Size consistency of a 2-RDM bound: one Si–Cl σ bond and one Si–H σ bond of chlorosilane with its Cl–Si bond stretched to 2.70 Å, far from a copy

A. Chlorosilane (ClH₃Si, SMILES Cl[SiH3]), with its Cl–Si bond stretched from 2.01 to 2.70 Å. Bond lengths in Å: Si–H5 1.46. We keep 4 electrons in 4 atom-centred combinations of RHF/cc-pVDZ orbitals, and freeze the other 30. They are 1 = sp(Cl→Si), 2 = p(Si→Cl), 3 = sp(Si→H5), 4 = s(H5).

B is a copy of A, with orbitals 5, 6, 7 and 8.

H = Σ h_pq E_pq + ½ Σ (pq|rs)(E_pq E_rs − δ_qr E_ps), where E_pq = a_p†a_q + b_p†b_q, and a and b annihilate up and down electrons. Our bounds are for this finite model, defined by these rounded integrals, with h_pq = h_qp, (pq|rs) = (qp|rs) = (rs|pq) and all others zero. All energies are in millihartree.
h11 = −1316, h22 = −1212, h33 = −1245, h44 = −1365, h55 = −1316, h66 = −1212, h77 = −1245, h88 = −1365, h12 = −149, h13 = −11, h14 = 4, h23 = −110, h24 = 15, h34 = −327, h56 = −149, h57 = −11, h58 = 4, h67 = −110, h68 = 15, h78 = −327
(11|11) = 561, (11|22) = 270, (11|33) = 211, (11|44) = 171, (22|22) = 410, (22|33) = 372, (22|44) = 281, (33|33) = 474, (33|44) = 398, (44|44) = 779, (55|55) = 561, (55|66) = 270, (55|77) = 211, (55|88) = 171, (66|66) = 410, (66|77) = 372, (66|88) = 281, (77|77) = 474, (77|88) = 398, (88|88) = 779
(12|12) = 11, (13|13) = 2, (23|23) = 44, (24|24) = 4, (34|34) = 16, (56|56) = 11, (57|57) = 2, (67|67) = 44, (68|68) = 4, (78|78) = 16
(11|12) = 18, (11|13) = −5, (11|23) = 21, (11|24) = 4, (11|34) = −4, (22|12) = 15, (22|13) = 1, (22|23) = 22, (22|24) = 2, (22|34) = 1, (33|12) = −4, (33|13) = 1, (33|14) = −2, (33|23) = 13, (33|24) = −5, (33|34) = 28, (44|12) = −6, (44|13) = 1, (44|14) = −4, (44|23) = 4, (44|24) = −14, (44|34) = 25, (55|56) = 18, (55|57) = −5, (55|67) = 21, (55|68) = 4, (55|78) = −4, (66|56) = 15, (66|57) = 1, (66|67) = 22, (66|68) = 2, (66|78) = 1, (77|56) = −4, (77|57) = 1, (77|58) = −2, (77|67) = 13, (77|68) = −5, (77|78) = 28, (88|56) = −6, (88|57) = 1, (88|58) = −4, (88|67) = 4, (88|68) = −14, (88|78) = 25
(12|13) = −1, (12|23) = 8, (12|24) = 1, (12|34) = −2, (13|23) = −5, (13|24) = −1, (14|23) = −1, (14|34) = −1, (23|34) = 1, (24|34) = −3, (56|57) = −1, (56|67) = 8, (56|68) = 1, (56|78) = −2, (57|67) = −5, (57|68) = −1, (58|67) = −1, (58|78) = −1, (67|78) = 1, (68|78) = −3

A and B are so far apart that they don't interact, but we treat them as one system, so N = 8. Does the error of a lower bound add over the two, and how cheaply can we bound the energy E of the lowest singlet to within 0.07, using no density matrix that covers a whole molecule? The variational 2-RDM (two-electron reduced density matrix) lower bound, or bootstrap, is a semidefinite program. Its unknowns are the one- and two-body moments (expectation values), and it minimizes ⟨H⟩ under conditions that the true state meets. The moments that it finds, the minimizer, need not be those of any state. They can be taken real, and averaged over spin rotations, the changes of orbitals' signs that leave H unchanged and a common phase of A's orbitals. We start with the sum rules ⟨N⟩ = 8, ⟨E_pq N⟩ = 8⟨E_pq⟩ and ⟨S²⟩ = 0, and with ⟨O†O⟩ ≥ 0 for every O that removes two electrons (the P condition), adds two (Q) or moves one (G). At each step we try further conditions, going on to larger ones, up to a limit, if none gains much. We shortlist them by their results, and from that list keep the cheapest that meets the target, or else the cheapest that gains at least two thirds as much as the best.

For orbital 1, say, n1 = E11, q1 = n1 − 1, S1 is its spin, and s1 projects on single occupation. A configuration lists the number of electrons in each orbital. The upper bound comes from a trial state, here the lowest singlet eigenvector, at −8421.195. Its main configurations, with their weights rounded down, are 20112011 8.9%, 11112011 7.9%, 20111111 7.9%, 11111111 7.0%, 20022011 3.6%, 20112002 3.6%. Numbers are computed in floating point unless they are called proved. Proved bounds are rounded outwards. Unproved energies and gains can be off by 1 in their last digit, as we round them so that they add up. Working uses the printed numbers, an expectation value given without working uses the unrounded moments, and a 0 may be a small number rounded.

The best way to share the electrons is A with 4 electrons and spin 0, at −4210.5973, and B with 4 electrons and spin 0, at −4210.5973. On each alone, P, Q and G leave gaps of 0.494 and 0.494, which add up to 0.988. H has no terms that link A and B, so equally good minimizers can differ in the moments that do, and a difference or violation there may cost no energy.

Step 1. P, Q and G give −8422.638, which leaves a gap of 1.443. We show a few of the moments, rounded, in units of 10⁻⁴. We mostly pick ones that differ a lot from the trial state's, or that a test below depends on.
moment | meaning | trial state | minimizer
q6q7 | excess electrons in p(Si→Cl) of B times excess electrons in sp(Si→H5) of B | 273 | 233
S1·S4 | spin correlation of sp(Cl→Si) of A and s(H5) of A | 19 | 81
S2·S3 | spin correlation of p(Si→Cl) of A and sp(Si→H5) of A | 39 | 105
S5·S8 | spin correlation of sp(Cl→Si) of B and s(H5) of B | 19 | 81
S6·S8 | spin correlation of p(Si→Cl) of B and s(H5) of B | −58 | −118
E32² | a pair from p(Si→Cl) of A to sp(Si→H5) of A | −67 | −99
E76² | a pair from p(Si→Cl) of B to sp(Si→H5) of B | −67 | −99
Against the trial state, the minimizer changes the terms of H that move no electrons by −2.59. Among the others, it saves most on moving a pair from p(Si→Cl) of A to sp(Si→H5) of A (−0.14), then a pair from p(Si→Cl) of B to sp(Si→H5) of B (−0.14), then two electrons from sp(Cl→Si) of A and sp(Si→H5) of A to p(Si→Cl) of A and s(H5) of A (−0.05).

From the trial state to the minimizer, A's mean number of electrons goes 4.0000 → 4.0000, its variance 0.0000 → 0.0009 and its squared spin 0.0000 → 0.0008. A's energy changes by −0.7213, and B's by −0.7213.

To find the numbered tests, we scan thousands of simple inequalities at the minimizer, and pick a few that it breaks, favouring short ones with a large estimated gain.

(1) An odd number of electrons in p(Si→Cl) of B, sp(Si→H5) of B and s(H5) of B leaves a net spin. With Y = q6 + q7 + q8 and T = S6 + S7 + S8, Y + 2Tz is odd, so its square is at least 1, and averaging over rotations gives 3Y² + 4T² ≥ 3.
⟨Y²⟩ = ⟨3 − s6 − s7 − s8 + 2 q6q7 + 2 q6q8 + 2 q7q8⟩ = 30000 − 4595 − 5852 − 5875 + 2(233) + 2(−308) + 2(−4097) = 5334
⟨T²⟩ = ⟨¾ s6 + ¾ s7 + ¾ s8 + 2 S6·S7 + 2 S6·S8 + 2 S7·S8⟩ = ¾(4595) + ¾(5852) + ¾(5875) + 2(105) + 2(−118) + 2(−4371) = 3473.5
⟨3Y² + 4T² − 3⟩ = 3(5334) + 4(3473.5) − 30000 = −104, which is impossible. The trial state gives 0.

Erdahl's T1 condition is ⟨O†O + OO†⟩ ≥ 0 for any sum O of products of three annihilators. The three-body terms cancel. T2 is like T1, but for products of a creator followed by two annihilators. Braces limit O to some orbitals. Three sets in braces give the orbitals for each of O's three factors. Doublet or quartet limits O to that spin. We can ask that a few orbitals have a positive reduced density matrix, with only the electron numbers and spins that the other orbitals can complete. Its higher moments are new unknowns, shared with any other condition on those orbitals. The Brillouin conditions are ⟨[H, E_pq]⟩ = 0, which holds in any eigenstate.
A condition's cost is its number of Lagrange multipliers: one for an equation or inequality, and r(r + 1)/2 for each spin block with r rows, which makes 6304 for P, Q and G. Its least eigenvalue is that of its matrix at the current minimizer, in the moments' units, with a row for each distinct product of operators. Its gain is the rise in the bound when we add it and solve again. A density matrix has a row for each allowed state. Higher moments are chosen to make the least eigenvalue as large as possible, even where kept conditions share them.
We usually include T1 or T2 on one whole molecule, drawn at random. To search for good orbitals for another condition, we estimate the gains of many choices, solve with up to three of the most promising, and list the best. Other candidates may just take the orbitals of a numbered test. In all we solve with 12 conditions, and list 8.
condition | cost | least eigenvalue | gain
Brillouin conditions | 28 | – | 0.000
T1 on {6,7,8} | 37 | −9.3 | 0.325
(1) for every choice of orbitals | 56 | – | 0.180
density matrix of {1,3,4} | 105 | −1.2 | 0.587
density matrix of {6,7,8} | 105 | −1.1 | 0.592
doublet T2 on {5,6,8}†{8}{5,7,8} | 120 | −16 | 0.241
T1 on {5,6,7,8} | 220 | −23 | 0.736
T2 on {1,3}†{3,4}{1,2,3} | 308 | −13 | 0.468
Nothing comes from the Brillouin conditions, since P, Q and G are the same in any orbitals, so that no rotation of the minimizer can lower its energy. We keep the density matrix of {6,7,8}, and the gap falls to 0.851.

Step 2.
moment | meaning | trial state | minimizer
q2q3 | excess electrons in p(Si→Cl) of A times excess electrons in sp(Si→H5) of A | 273 | 230
S1·S4 | spin correlation of sp(Cl→Si) of A and s(H5) of A | 19 | 82
S2·S3 | spin correlation of p(Si→Cl) of A and sp(Si→H5) of A | 39 | 106
S2·S4 | spin correlation of p(Si→Cl) of A and s(H5) of A | −58 | −120
E32² | a pair from p(Si→Cl) of A to sp(Si→H5) of A | −67 | −98

A's mean number of electrons goes 4.0000 → 4.0002, its variance 0.0000 → 0.0005 and its squared spin 0.0000 → 0.0007. A's energy changes by −0.7584, and B's by −0.0923.

(2) An odd number of electrons in p(Si→Cl) of A, sp(Si→H5) of A and s(H5) of A leaves a net spin. With Y = q2 + q3 + q4 and T = S2 + S3 + S4, Y + 2Tz is odd, so 3Y² + 4T² ≥ 3.
⟨Y²⟩ = ⟨3 − s2 − s3 − s4 + 2 q2q3 + 2 q2q4 + 2 q3q4⟩ = 30000 − 4594 − 5851 − 5875 + 2(230) + 2(−307) + 2(−4097) = 5332
⟨T²⟩ = ⟨¾ s2 + ¾ s3 + ¾ s4 + 2 S2·S3 + 2 S2·S4 + 2 S3·S4⟩ = ¾(4594) + ¾(5851) + ¾(5875) + 2(106) + 2(−120) + 2(−4371) = 3470
⟨3Y² + 4T² − 3⟩ = 3(5332) + 4(3470) − 30000 = −124, which is impossible. The trial state gives 0.

T2′ extends T2 by letting each of its two squares add its own single annihilators, on any of the same orbitals, to O.
We solve with 11 conditions, and list 7.
condition | cost | least eigenvalue | gain
(2) for every choice of orbitals | 56 | – | 0.107
T2 on {2,3,4}†{3}{1,4} | 99 | −2.5 | 0.076
density matrix of {2,3,4} | 105 | −1.1 | 0.604
T1 on {1,2,3,4} | 220 | −23 | 0.729
T1 on {5,6,7,8} | 220 | −9.4 | 0.149
T2′ on {1,3,4}†{4}{1,2,3} | 396 | −13 | 0.467
T2 on {1,2,3,4} | 2380 | −31 | 0.738
We keep the density matrix of {2,3,4}, and the gap falls to 0.247.

Step 3. The unit is now 10⁻⁵.
moment | meaning | trial state | minimizer
q6q7 | excess electrons in p(Si→Cl) of B times excess electrons in sp(Si→H5) of B | 2729 | 2649
S1·S4 | spin correlation of sp(Cl→Si) of A and s(H5) of A | 189 | 394
S5·S7 | spin correlation of sp(Cl→Si) of B and sp(Si→H5) of B | −599 | −799
S5·S8 | spin correlation of sp(Cl→Si) of B and s(H5) of B | 189 | 394
E21 | an electron from sp(Cl→Si) of A to p(Si→Cl) of A | 84620 | 84633

A's mean number of electrons goes 4.0000 → 4.0000, its variance 0.0000 → 0.0002 and its squared spin 0.0000 → 0.0002. A's energy changes by −0.1237, and B's by −0.1237.

(3) An odd number of electrons in sp(Cl→Si) of B, p(Si→Cl) of B and sp(Si→H5) of B leaves a net spin. With Y = q5 + q6 + q7 and T = S5 + S6 + S7, Y + 2Tz is odd, so 3Y² + 4T² ≥ 3.
⟨Y²⟩ = ⟨3 − s5 − s6 − s7 + 2 q5q6 + 2 q5q7 + 2 q6q7⟩ = 300000 − 46013 − 45734 − 58378 + 2(−53714) + 2(−3209) + 2(2649) = 41327
⟨T²⟩ = ⟨¾ s5 + ¾ s6 + ¾ s7 + 2 S5·S6 + 2 S5·S7 + 2 S6·S7⟩ = ¾(46013) + ¾(45734) + ¾(58378) + 2(−34106) + 2(−799) + 2(602) ≈ 43988
⟨3Y² + 4T² − 3⟩ = 3(41327) + 4(43988) − 300000 = −67, which is impossible. The trial state gives 0.

We solve with 10 conditions, and list 6.
condition | cost | least eigenvalue | gain
density matrix of {1,2,3} | 105 | −3.1 | 0.080
density matrix of {5,6,7} | 105 | −3.1 | 0.080
doublet T2 on {1,2,3,4}†{1,2}{1,3} | 406 | −66 | 0.045
T2 on {6,7,8}†{5,6,7}{5,6,7} | 423 | −82 | 0.046
T2′ on {5,6,7,8}†{5}{5,6,7} | 442 | −70 | 0.053
T2 on {1,2,3,4} | 2380 | −158 | 0.139
We keep T2 on {1,2,3,4}, and the gap falls to 0.108.

Step 4.
moment | meaning | trial state | minimizer
q6q7 | excess electrons in p(Si→Cl) of B times excess electrons in sp(Si→H5) of B | 2729 | 2666
S5·S7 | spin correlation of sp(Cl→Si) of B and sp(Si→H5) of B | −599 | −765
S5·S8 | spin correlation of sp(Cl→Si) of B and s(H5) of B | 189 | 360
S6·S7 | spin correlation of p(Si→Cl) of B and sp(Si→H5) of B | 391 | 564
E65 | an electron from sp(Cl→Si) of B to p(Si→Cl) of B | 84620 | 84630
Against the trial state, the minimizer changes the terms of H that move no electrons by −0.201. Among the others, it saves most on moving an electron from sp(Cl→Si) of B to p(Si→Cl) of B (−0.034), then two electrons from sp(Cl→Si) of B and sp(Si→H5) of B to p(Si→Cl) of B and s(H5) of B (−0.020), then a pair from p(Si→Cl) of B to sp(Si→H5) of B (−0.014).

A's mean number of electrons goes 4.0000 → 4.0001, its variance 0.0000 → 0.0001 and its squared spin 0.0000 → 0.0001. A's energy changes by +0.0048, and B's by −0.1124.

(4) An odd number of electrons in sp(Cl→Si) of B, sp(Si→H5) of B and s(H5) of B leaves a net spin. With Y = q5 + 2 q6 + q7 + q8 and T = S5 + S7 + S8, Y + 2Tz is odd, so 3Y² + 4T² ≥ 3.
⟨Y²⟩ = ⟨7 − s5 − 4 s6 − s7 − s8 + 4 q5q6 + 2 q5q7 + 2 q5q8 + 4 q6q7 + 4 q6q8 + 2 q7q8⟩ = 700000 − 46003 − 4(45720) − 58376 − 58628 + 4(−53721) + 2(−3224) + 2(2966) + 4(2666) + 4(−3255) + 2(−41063) = 54231
⟨T²⟩ = ⟨¾ s5 + ¾ s7 + ¾ s8 + 2 S5·S7 + 2 S5·S8 + 2 S7·S8⟩ = ¾(46003) + ¾(58376) + ¾(58628) + 2(−765) + 2(360) + 2(−43569) ≈ 34307
⟨3Y² + 4T² − 3⟩ = 3(54231) + 4(34307) − 300000 = −79, which is impossible. The trial state gives 0.

We solve with 9 conditions, and list 7.
condition | cost | least eigenvalue | gain
(4) alone | 1 | – | 0.002
Brillouin conditions | 28 | – | 0.004
T2 on {5,7,8}†{6}{5,7} | 99 | −23 | 0.010
density matrix of {1,2,3} | 105 | −0.04 | 0.001
density matrix of {5,6,7} | 105 | −2.6 | 0.073
doublet T2 on {5,6}†{7,8}{6,7,8} | 136 | −7.8 | 0.002
T1 on {1,2,3,4} | 220 | −0.55 | 0.001
The last addition has cut the gain of the density matrix of {1,2,3} from 0.080 to 0.001. We keep the density matrix of {5,6,7}, and the gap falls to 0.035.

In place of our additions, the density matrices of {1,2,3,4} and {5,6,7,8} would treat each molecule exactly, cost 1890 and leave 0.000. Since H conserves A's number of electrons, we could also fix it with further sum rules, and take the least of the bounds for all possible numbers. For those nearest the trial state's, P, Q and G alone then give −7865.010 for 3, −8422.283 for 4 and −7865.010 for 5.

Our four additions cost 2695, and meet the target. Leaving out each addition in turn would lose 0.267, 0.007, 0.132 and 0.073. So the density matrix of {2,3,4}, the costliest that the target can spare, could now be dropped, which would save 105 and leave a gap of 0.042. For comparison, P, Q and G would leave 0.010 with all of T1 at a cost of 15792, or 0.000 with all of T2′ at a cost of 164856.

For the conditions that we kept, the Lagrange multipliers write H as a constant plus terms with nonnegative expectation values (a sum-of-squares certificate, too long to print). Rounding them and the trial state, checking in exact arithmetic and rounding the result outwards proves −8421.230 ≤ E ≤ −8421.194.
Evaluating the certificate in the trial state shows where the remaining gap is, rounded so as to add up: 0.003 in P, 0.002 in Q, 0.027 in G, 0.002 in the density matrix of {6,7,8} and 0.001 in the density matrix of {5,6,7}. The other conditions have under 0.001 each.